Delsarte–Yudin bounds for 55 particles on the sphere S² with the soft-core repulsion 1/(1 + (r/0.8)³)

N = 55 classical particles lie on the unit sphere in ℝ³, and r is the chord between two. The energy E sums 1/(1 + (r/0.8)³) over all 1485 pairs, and E₀ is its minimum. Particles may coincide.

Bounds are rounded outwards (lower ones down, upper ones up). Gaps and the slack on the trial come from the printed bounds, and shares of the slack are rounded so that they add up.

Write 1/(1 + (r/0.8)³) as f(t), with t = x·y = 1 − r²/2. The zonal polynomials of S² are P₁ = t, P₂ = (3t² − 1)/2, P₃ = (5t³ − 3t)/2, P₄ = (35t⁴ − 30t² + 3)/8, P₅ = (63t⁵ − 70t³ + 15t)/8, … By the addition theorem, each structure factor S_k = 1 + (2/55) Σ_pairs P_k(t) is a sum of squares. For h = Σ c_k P_k,
E = 1512.5 c₀ − 27.5 h(1) + Σ_pairs (f − h) + 27.5 Σ_(k≥1) c_k S_k,
so E₀ ≥ 1512.5 c₀ − 27.5 h(1) if h ≤ f and c₁, c₂, … ≥ 0. Numerically f = 0.261 + 0.362 P₁ + 0.252 P₂ + 0.127 P₃ + 0.0448 P₄ + 0.00372 P₅ − 0.0111 P₆ − 0.0129 P₇ − 0.0102 P₈ + … The negative P₆ term rules out h = f.

Linear programs find h, and interval arithmetic proves h ≤ f. The dual optimum (uncertified) gives a particle w partners at each contact point t, and its first negative S_k shows the least degree worth trying next.
degree | t (w) with w ≥ 0.01 | f(t) | lower bound | next S_k ≤ −0.002 (k ≤ 30) | seconds
1 | −0.019 (54) | 0.15 | 222 | S₂ = −26 | 0.04
2 | −1 (13.5), 0.308 (40.5) | 0.06, 0.239 | 288.9 | S₃ = −28 | 0.04
3 | −0.586 (26.9), 0.547 (27.1) | 0.083, 0.373 | 338.5 | S₄ = −19 | 0.07
4 | −1 (5.6), −0.349 (25.9), 0.573 (20.7), 1 (1.8) | 0.06, 0.104, 0.393, 1 | 356.29 | S₅ = −13 | 0.05
5 | −0.932 (6.7), −0.385 (22), 0.471 (21.9), 1 (3.4) | 0.063, 0.1, 0.32, 1 | 358.117 | S₈ = −7.1 | 0.06
8 | −1 (3.8), −0.739 (4.4), −0.379 (20.3), 0.466 (22.1), 1 (3.4) | 0.06, 0.073, 0.101, 0.317, 1 | 358.153 | S₉ = −3.9 | 0.07
11 | −0.993 (4.7), −0.469 (18.8), −0.298 (4.4), 0.454 (22.6), 1 (3.5) | 0.06, 0.092, 0.109, 0.31, 1 | 358.173 | S₁₄ = −0.46 | 0.08
15 | −1 (3), −0.98 (1.7), −0.465 (19.5), −0.286 (3.7), 0.454 (22.6), 1 (3.5) | 0.06, 0.061, 0.093, 0.11, 0.31, 1 | 358.173 | – | 0.09

The best of 300 descents puts the particles on 12 sites, to within r = 0.02: 7 sites holding 5 and 5 sites holding 4. Between sites t runs from −0.999 to 0.524. Its S_k start 0.0040, 0.0042, 0.025, 0.044, 1.1, 23, 0.49, 0.041. Its verified energy gives 358.173 ≤ E₀ ≤ 358.670. Random positions average 387.47, so the correlation energy (the amount that the upper bound saves) is 28.80. Relative to the correlation energy, the gap is 475% at degree 1, 242% at 2, 70% at 3, 8.3% at 4, 1.9% at 5, 1.8% at 8, 1.7% at 11 and 1.7% at 15.

A short certificate is exactly
h = 0.25491 + 0.3479 P₁ + 0.2355 P₂ + 0.1146 P₃ + 0.0395 P₄ + 0.0075 P₅,
with h ≤ f proved on 22 subintervals. It has h(1) = 0.99991 against f(1) = 1, so E₀ ≥ 358.053. Its slack on the trial is 0.617. From unrounded values, the S_k supply 67.6% of that, including S₁ (6.3%), S₂ (4.4%), S₃ (12.8%), S₄ (7.7%) and S₅ (36.4%). The table shares out the rest, assigning the trial's pairs to the nearest local minimum of f − h.
t | P₁, P₂, P₃, P₄, P₅ | f | h | pairs | share of slack
−0.914 | −0.914, 0.753, −0.538, 0.296, −0.056 | 0.06399 | 0.06390 | 125 | 4.4%
−0.389 | −0.389, −0.273, 0.436, −0.092, −0.284 | 0.09957 | 0.09951 | 628 | 10.2%
0.471 | 0.471, −0.167, −0.445, −0.242, 0.151 | 0.31995 | 0.31995 | 632 | 16.3%
1 | 1, 1, 1, 1, 1 | 1.00000 | 0.99991 | 100 | 1.5%

The same h gives E₀ ≥ 0.127455N² − 0.499955N for every N.
N | lower | trial's sites × occupancy | upper
53 | 331.523 | 2×5 + 10×4 + 1×3 | 332.355
54 | 344.661 | 1×5 + 10×4 + 3×3 | 345.541
55 | 358.053 | 7×5 + 5×4 | 358.670
56 | 371.70 | 3×5 + 8×4 + 3×3 | 372.78
57 | 385.60 | 3×5 + 9×4 + 2×3 | 386.61

Must particles come close? If all pairs have r ≥ r₀, h ≤ f is only needed there, and degree 30 gives E ≥ 358.216 for r₀ = 0.02, E ≥ 358.431 for r₀ = 0.05 and E ≥ 359.174 for r₀ = 0.1. The last exceeds the upper bound, so every ground state has a pair with r < 0.1.